The hyperfine ground state of a quantum dot with 255 nuclei

A spin 1/2, S₁, has H = Σ A S₁·I (model values, MHz) with 1 × ²⁷Al (I = 5/2, A = 40), 6 × ¹¹⁵In (I = 9/2, A = 24), 12 × ¹¹⁵In (I = 9/2, A = 20), 12 × ⁷⁵As (I = 3/2, A = 10), 24 × ¹¹⁵In (I = 9/2, A = 6), 100 × ²⁷Al (I = 5/2, A = 5) and 100 × ¹¹⁵In (I = 9/2, A = 1). Bound the lowest energy E₀.

Bounds are rounded outwards (lower ones down, upper ones up), term by term in the sums for δ and for the coupled state. Errors come from the printed bounds.

E₀ is at least the sum of the minima of H's parts, and for spins a ≤ b a dot product lies between −a(b+1) and ab. Nucleus by nucleus, E₀ ≥ −40×(1/2)×(5/2 + 1) − 6×24×(1/2)×(9/2 + 1) − 12×20×(1/2)×(9/2 + 1) − 12×10×(1/2)×(3/2 + 1) − 24×6×(1/2)×(9/2 + 1) − 100×5×(1/2)×(5/2 + 1) − 100×1×(1/2)×(9/2 + 1) = −2822.

Call the groups' total spins S₂ to S₈. A star of bonds has no sign problem, so by Perron–Frobenius the ground state has each at its largest size, K = 5/2 for S₂, 6×9/2 = 27 for S₃, 12×9/2 = 54 for S₄, 12×3/2 = 18 for S₅, 24×9/2 = 108 for S₆, 100×5/2 = 250 for S₇ and 100×9/2 = 450 for S₈. Lieb–Mattis gives its total spin, S = |5/2 + 27 + 54 + 18 + 108 + 250 + 450 − 1/2| = 909. The collinear state gives E₀ ≤ −(1/2)×(40×5/2 + 24×27 + 20×54 + 10×18 + 6×108 + 5×250 + 1×450) = −2178, and group by group E₀ ≥ −40×(1/2)×(5/2 + 1) − 24×(1/2)×(27 + 1) − 20×(1/2)×(54 + 1) − 10×(1/2)×(18 + 1) − 6×(1/2)×(108 + 1) − 5×(1/2)×(250 + 1) − 1×(1/2)×(450 + 1) = −2231.

Slice the couplings into nested layers, each with one coupling to a sum of spins S(…):
  16 S₁·S₂ ≥ −16×(1/2)×(5/2 + 1) = −28
  4 S₁·S(2,3) ≥ −4×(1/2)×(59/2 + 1) = −61
  10 S₁·S(2,3,4) ≥ −10×(1/2)×(167/2 + 1) = −422.5
  4 S₁·S(2,3,4,5) ≥ −4×(1/2)×(203/2 + 1) = −205
  S₁·S(2…6) ≥ −1×(1/2)×(419/2 + 1) = −105.25
  4 S₁·S(2…7) ≥ −4×(1/2)×(919/2 + 1) = −921
  S₁·S(2…8) ≥ −1×(1/2)×(1819/2 + 1) = −455.25
So E₀ ≥ −2198.

For spin 1/2 and A > 0 the ground state has every group up and the central spin down, mixed with single flip-flops. Its energy is −ΣAK/2 − δ, where the secular equation reads δ = Σ A²K/(2ΣAK + 2δ − A). Here 2ΣAK = 8712 and A²K = 40²×5/2 = 4000, 24²×27 = 15552, 20²×54 = 21600, 10²×18 = 1800, 6²×108 = 3888, 5²×250 = 6250, 1²×450 = 450. The right side falls with δ, so upper and lower bounds alternate, starting from half the largest A:
  δ ≤ 20 gives δ ≥ 4000/8712 + 15552/8728 + 21600/8732 + 1800/8742 + 3888/8746 + 6250/8747 + 450/8751 ≥ 0.459 + 1.781 + 2.473 + 0.205 + 0.444 + 0.714 + 0.051 = 6.127
  δ ≥ 6.127 gives δ ≤ 4000/8684.254 + 15552/8700.254 + 21600/8704.254 + 1800/8714.254 + 3888/8718.254 + 6250/8719.254 + 450/8723.254 ≤ 0.461 + 1.788 + 2.482 + 0.207 + 0.446 + 0.717 + 0.052 = 6.153
So E₀ ≥ −(8712/4 + 6.153) = −2184.153, and E₀ ≤ −2184.127.

From above, couple spins of sizes a and b to c (a ⊗ b → c), step by step. In a coupled state Sᵢ acts as gᵢS(X) (projection theorem), with g = 1 at first. Joining X to Y adds the energy G times the product S(X)·S(Y), where G = Σ A gᵢgⱼ over the bonds between them:
  Align S(2…7) to 919/2: g = 5/919 for spin 5/2, 36/919 for spin 18, 54/919 for spin 27, 108/919 for spin 54, 216/919 for spin 108 and 500/919 for spin 250.
  S₁ with S(2…7), 1/2 ⊗ 919/2 → 459: product (211140 − 0.75 − 211599.75)/2 = −230.25, G = 40×(5/919) + 24×(54/919) + 20×(108/919) + 10×(36/919) + 6×(216/919) + 5×(500/919) = 7812/919, energy < −1957.2; g scales by (0.75 − 230.25)/211140 = −1/920 and 921/920.
  S(1…7) with S₈, 459 ⊗ 450 → 909: product (827190 − 211140 − 202950)/2 = 206550, G = 1×(−1/920) = −1/920, energy −20655/92.
So E₀ ≤ −1957.2 − 20655/92 < −2181.7, with S = 909.

Diagonalizing 8 states certifies −2184.1506 ≤ E₀ ≤ −2184.1505 MHz. Measured from the upper end, and relative to the 6.1505 that it gains below the collinear state, the errors are 10371% for nuclei, 762% for groups, 225% for layers, 0.041% for δ's lower bound on E₀ and 40% for the coupled state. At total Sᶻ = 909, ⟨Sᶻ⟩ ≈ −0.499 for S₁, 2.500 for S₂, 27.000 for S₃, 53.999 for S₄, 18.000 for S₅, 108.000 for S₆, 250.000 for S₇ and 450.000 for S₈.